A rank-one comparison for the transverse-field Ising model on a triangle with three tails

Each site has a spin ½ with Pauli matrices X, Y, Z, and a string is a product of these. Enclose the lowest eigenvalue E₀ of
  (a) H = 2Z₁Z₂ + Z₁Z₃ + 2Z₁Z₄ + 2Z₂Z₃ + 2Z₂Z₅ + 2Z₃Z₆ − 4X₁ − 3X₂ − 4X₃ − 3X₄ − 3X₅ − 3X₆
  (b) H = −Z₁Z₂ − 2Z₁Z₃ − 2Z₁Z₄ − 2Z₂Z₃ − 2Z₂Z₅ − 2Z₃Z₆ − 4X₁ − 4X₂ − 4X₃ − 4X₄ − 4X₅ − 5X₆
  (c) H = 2Z₁Z₂ + 2Z₁Z₃ + Z₁Z₄ + 2Z₂Z₃ + Z₂Z₅ + Z₃Z₆ − 6X₁ − 6X₂ − 6X₃ − 5X₄ − 5X₅ − 5X₆

Bounds, including intermediate ones, are rounded outwards (lower ones down, upper ones up). Percentages come from the rounded numbers as printed.

(a) Write H = T + V, with T the field. Flipping all spins changes neither. In the Z basis and in binary order from all up, with the first spin kept up, V = 11, 7, 7, 3, 7, 3, 3, −1, 1, 5, −3, 1, −3, 1, −7, −3, −1, −5, 3, −1, −5, −9, −1, −5, −3, 1, 1, 5, −7, −3, −3, 1. Adding the two minima gives E₀ ≥ −20 − 9 = −29.

By Perron–Frobenius the ground state is even under that flip, and an even excitation of T's ground state φ reverses at least two X's. In the even sector, T's lowest level is −20 and its next is Δ = 2(3 + 3) = 12 higher, so there T ≥ −8 − 12|φ⟩⟨φ|. With D = V + 13.73, this gives H + 21.73 ≥ D − Δ|φ⟩⟨φ|. As D is positive, the right side is nonnegative just when ⟨φ|D⁻¹|φ⟩ ≤ 1/Δ, and φ weights all configurations equally. Counting equal values of V together, 32⟨φ|D⁻¹|φ⟩ is
  1/4.73 + 2/6.73 + 3/8.73 + 6/10.73 + 4/12.73 + 6/14.73 + 4/16.73 + 2/18.73 + 3/20.73 + 1/24.73 ≤ 2.6640 ≤ 32/12,
which proves E₀ ≥ −21.73.

For an upper bound, start from the state with X₁ = X₂ = X₃ = X₄ = X₅ = X₆ = 1. With c = cos θ and s = sin θ, U = exp(iθG/2) has U†PU = cP + i·sPG if P anticommutes with G. Apply U in turn for
  G = Y₂Z₅, c₁ = 24/25, s₁ = −7/25
  G = Z₂Y₃, c₂ = 24/25, s₂ = −7/25
  G = Z₃Y₆, c₃ = 24/25, s₃ = −7/25
  G = Z₁Y₄, c₄ = 24/25, s₄ = −7/25
Only products of the fixed strings have nonzero means in the starting state, so ⟨Z₁Z₂⟩ = ⟨Z₁Z₃⟩ = 0, ⟨Z₁Z₄⟩ = s₄ = −7/25, ⟨Z₂Z₃⟩ = s₂ = −7/25, ⟨Z₂Z₅⟩ = s₁ = −7/25, ⟨Z₃Z₆⟩ = s₃ = −7/25, ⟨X₁⟩ = ⟨X₄⟩ = c₄ = 24/25, ⟨X₂⟩ = c₁c₂ = 576/625, ⟨X₃⟩ = c₂c₃ = 576/625, ⟨X₅⟩ = c₁ = 24/25, ⟨X₆⟩ = c₃ = 24/25. This gives ⟨H⟩ = 2·(−7/25) + 2·(−7/25) + 2·(−7/25) + 2·(−7/25) − 4·(24/25) − 3·(576/625) − 4·(576/625) − 3·(24/25) − 3·(24/25) − 3·(24/25) = −21.1712.

Hence −21.73 ≤ E₀ ≤ −21.1712, a gap of 48% of the trial energy's depth below the lowest level of the field alone (at −20). Numerically (uncertified) E₀ ≈ −21.4562, so the upper bound has 51% of the slack.

(b) Now V = −11, −7, −7, −3, −7, −3, −3, 1, 1, −3, 5, 1, 5, 1, 9, 5, −1, 3, −5, −1, 3, 7, −1, 3, 3, −1, −1, −5, 7, 3, 3, −1. Adding the two minima gives E₀ ≥ −25 − 11 = −36.

In the even sector, T's lowest level is −25 and its next is Δ = 2(4 + 4) = 16 higher, so there T ≥ −9 − 16|φ⟩⟨φ|. With D = V + 17.51, this gives H + 26.51 ≥ D − Δ|φ⟩⟨φ|. Then 32⟨φ|D⁻¹|φ⟩ is
  1/6.51 + 3/10.51 + 2/12.51 + 4/14.51 + 6/16.51 + 4/18.51 + 6/20.51 + 3/22.51 + 2/24.51 + 1/26.51 ≤ 1.9993 ≤ 32/16,
which proves E₀ ≥ −26.51.

For an upper bound, start from the state with X₁ = X₂ = X₃ = X₄ = X₅ = X₆ = 1. Apply U in turn for
  G = Y₁Z₄, c₁ = 24/25, s₁ = 7/25
  G = Z₁Y₃, c₂ = 24/25, s₂ = 7/25
  G = Y₂Z₃, c₃ = 24/25, s₃ = 7/25
  G = Z₂Y₅, c₄ = 24/25, s₄ = 7/25
Then ⟨Z₁Z₂⟩ = s₂s₃ = 49/625, ⟨Z₁Z₃⟩ = s₂ = 7/25, ⟨Z₁Z₄⟩ = s₁ = 7/25, ⟨Z₂Z₃⟩ = s₃ = 7/25, ⟨Z₂Z₅⟩ = s₄ = 7/25, ⟨Z₃Z₆⟩ = 0, ⟨X₁⟩ = c₁c₂ = 576/625, ⟨X₂⟩ = c₃c₄ = 576/625, ⟨X₃⟩ = c₂c₃ = 576/625, ⟨X₄⟩ = c₁ = 24/25, ⟨X₅⟩ = c₄ = 24/25, ⟨X₆⟩ = 1. This gives ⟨H⟩ = −49/625 − 2·(7/25) − 2·(7/25) − 2·(7/25) − 2·(7/25) − 4·(576/625) − 4·(576/625) − 4·(576/625) − 4·(24/25) − 4·(24/25) − 5 = −26.0576.

Hence −26.51 ≤ E₀ ≤ −26.0576, a gap of 43% of the trial energy's depth below the lowest level of the field alone (at −25). Numerically E₀ ≈ −26.4077, so the upper bound has 77% of the slack.

(c) Now V = 9, 7, 7, 5, 7, 5, 5, 3, −1, 1, −3, −1, −3, −1, −5, −3, −1, −3, 1, −1, −3, −5, −1, −3, −3, −1, −1, 1, −5, −3, −3, −1. Adding the two minima gives E₀ ≥ −33 − 5 = −38.

In the even sector, T's lowest level is −33 and its next is Δ = 2(5 + 5) = 20 higher, so there T ≥ −13 − 20|φ⟩⟨φ|. With D = V + 20.65, this gives H + 33.65 ≥ D − Δ|φ⟩⟨φ|. Then 32⟨φ|D⁻¹|φ⟩ is
  3/15.65 + 9/17.65 + 9/19.65 + 3/21.65 + 1/23.65 + 3/25.65 + 3/27.65 + 1/29.65 ≤ 1.5997 ≤ 32/20,
which proves E₀ ≥ −33.65.

For an upper bound, take these blocks side by side (unnormalized, with Z = 1 on ↑):
  3|↑↑↑⟩ + 4|↑↑↓⟩ + 4|↑↓↑⟩ + 4|↑↓↓⟩ + 4|↓↑↑⟩ + 4|↓↑↓⟩ + 4|↓↓↑⟩ + 3|↓↓↓⟩ on sites 1, 2 and 3, with ⟨X₁⟩ = ⟨X₂⟩ = ⟨X₃⟩ = 56/57, ⟨Z₁⟩ = ⟨Z₂⟩ = ⟨Z₃⟩ = 0, ⟨Z₁Z₂⟩ = ⟨Z₁Z₃⟩ = ⟨Z₂Z₃⟩ = −7/57
  |↑⟩ + |↓⟩ on site 4, with ⟨X₄⟩ = 1, ⟨Z₄⟩ = 0
  |↑⟩ + |↓⟩ on site 5, with ⟨X₅⟩ = 1, ⟨Z₅⟩ = 0
  |↑⟩ + |↓⟩ on site 6, with ⟨X₆⟩ = 1, ⟨Z₆⟩ = 0
A term's mean is the product of its parts' means in the blocks. This gives ⟨H⟩ = 2·(−7/57) + 2·(−7/57) + 2·(−7/57) − 6·(56/57) − 6·(56/57) − 6·(56/57) − 5 − 5 − 5 = −635/19 ≤ −33.4210.

Hence −33.65 ≤ E₀ ≤ −33.4210, a gap of 54% of the trial energy's depth below the lowest level of the field alone (at −33). Numerically E₀ ≈ −33.5612, so the upper bound has 61% of the slack.